The hyperfine ground state of a quantum dot with 61 nuclei

A spin 1/2, S₁, has H = Σ A S₁·I (model values, MHz) with 1 × ²⁷Al (I = 5/2, A = 60), 4 × ²⁷Al (I = 5/2, A = 50), 6 × ¹¹⁵In (I = 9/2, A = 24) and 50 × ⁷¹Ga (I = 3/2, A = 3). Bound the lowest energy E₀.

Bounds are rounded outwards (lower ones down, upper ones up), term by term in the sums for δ. Errors come from the printed bounds.

E₀ is at least the sum of the minima of H's parts, and for spins a ≤ b a dot product lies between −a(b+1) and ab. Nucleus by nucleus, E₀ ≥ −60×(1/2)×(5/2 + 1) − 4×50×(1/2)×(5/2 + 1) − 6×24×(1/2)×(9/2 + 1) − 50×3×(1/2)×(3/2 + 1) = −1038.5.

Call the groups' total spins S₂ to S₅. A star of bonds has no sign problem, so by Perron–Frobenius the ground state has each at its largest size, K = 5/2 for S₂, 4×5/2 = 10 for S₃, 6×9/2 = 27 for S₄ and 50×3/2 = 75 for S₅. Lieb–Mattis gives its total spin, S = |5/2 + 10 + 27 + 75 − 1/2| = 114. The collinear state gives E₀ ≤ −(1/2)×(60×5/2 + 50×10 + 24×27 + 3×75) = −761.5, and group by group E₀ ≥ −60×(1/2)×(5/2 + 1) − 50×(1/2)×(10 + 1) − 24×(1/2)×(27 + 1) − 3×(1/2)×(75 + 1) = −830.

Slice the couplings into nested layers, each with one coupling to a sum of spins S(…):
  10 S₁·S₂ ≥ −10×(1/2)×(5/2 + 1) = −17.5
  26 S₁·S(2,3) ≥ −26×(1/2)×(25/2 + 1) = −175.5
  21 S₁·S(2,3,4) ≥ −21×(1/2)×(79/2 + 1) = −425.25
  3 S₁·S(2,3,4,5) ≥ −3×(1/2)×(229/2 + 1) = −173.25
So E₀ ≥ −791.5.

For spin 1/2 and A > 0 the ground state has every group up and the central spin down, mixed with single flip-flops. Its energy is −ΣAK/2 − δ, where the secular equation reads δ = Σ A²K/(2ΣAK + 2δ − A). Here 2ΣAK = 3046 and A²K = 60²×5/2 = 9000, 50²×10 = 25000, 24²×27 = 15552, 3²×75 = 675. The right side falls with δ, so upper and lower bounds alternate, starting from half the largest A:
  δ ≤ 30 gives δ ≥ 9000/3046 + 25000/3056 + 15552/3082 + 675/3103 ≥ 2.95 + 8.18 + 5.04 + 0.21 = 16.38
  δ ≥ 16.38 gives δ ≤ 9000/3018.76 + 25000/3028.76 + 15552/3054.76 + 675/3075.76 ≤ 2.99 + 8.26 + 5.1 + 0.22 = 16.57
  δ ≤ 16.57 gives δ ≥ 9000/3019.14 + 25000/3029.14 + 15552/3055.14 + 675/3076.14 ≥ 2.98 + 8.253 + 5.09 + 0.219 = 16.542
  δ ≥ 16.542 gives δ ≤ 9000/3019.084 + 25000/3029.084 + 15552/3055.084 + 675/3076.084 ≤ 2.982 + 8.254 + 5.091 + 0.22 = 16.547
So E₀ ≥ −(3046/4 + 16.547) = −778.047, and E₀ ≤ −778.042.

From above, couple spins of sizes a and b to c (a ⊗ b → c), step by step. In a coupled state Sᵢ acts as gᵢS(X) (projection theorem), with g = 1 at first. Joining X to Y adds the energy G times the product S(X)·S(Y), where G = Σ A gᵢgⱼ over the bonds between them:
  Align S(2,3,4) to 79/2: g = 5/79 for spin 5/2, 20/79 for spin 10 and 54/79 for spin 27.
  S₁ with S(2,3,4), 1/2 ⊗ 79/2 → 39: product (1560 − 0.75 − 1599.75)/2 = −20.25, G = 60×(5/79) + 50×(20/79) + 24×(54/79) = 2596/79, energy −52569/79; g scales by (0.75 − 20.25)/1560 = −1/80 and 81/80.
  S(1,2,3,4) with S₅, 39 ⊗ 75 → 114: product (13110 − 1560 − 5700)/2 = 2925, G = 3×(−1/80) = −0.0375, energy −109.6875.
So E₀ ≤ −52569/79 − 109.6875 < −775.11, with S = 114.

Diagonalizing 5 states certifies −778.0443 ≤ E₀ ≤ −778.0442 MHz. Measured from the upper end, and relative to the 16.5442 that it gains below the collinear state, the errors are 1574% for nuclei, 314% for groups, 81% for layers, 0.017% for δ's lower bound on E₀ and 18% for the coupled state. At total Sᶻ = 114, ⟨Sᶻ⟩ ≈ −0.489 for S₁, 2.498 for S₂, 9.995 for S₃, 26.997 for S₄ and 75.000 for S₅, which add up to it apart from rounding.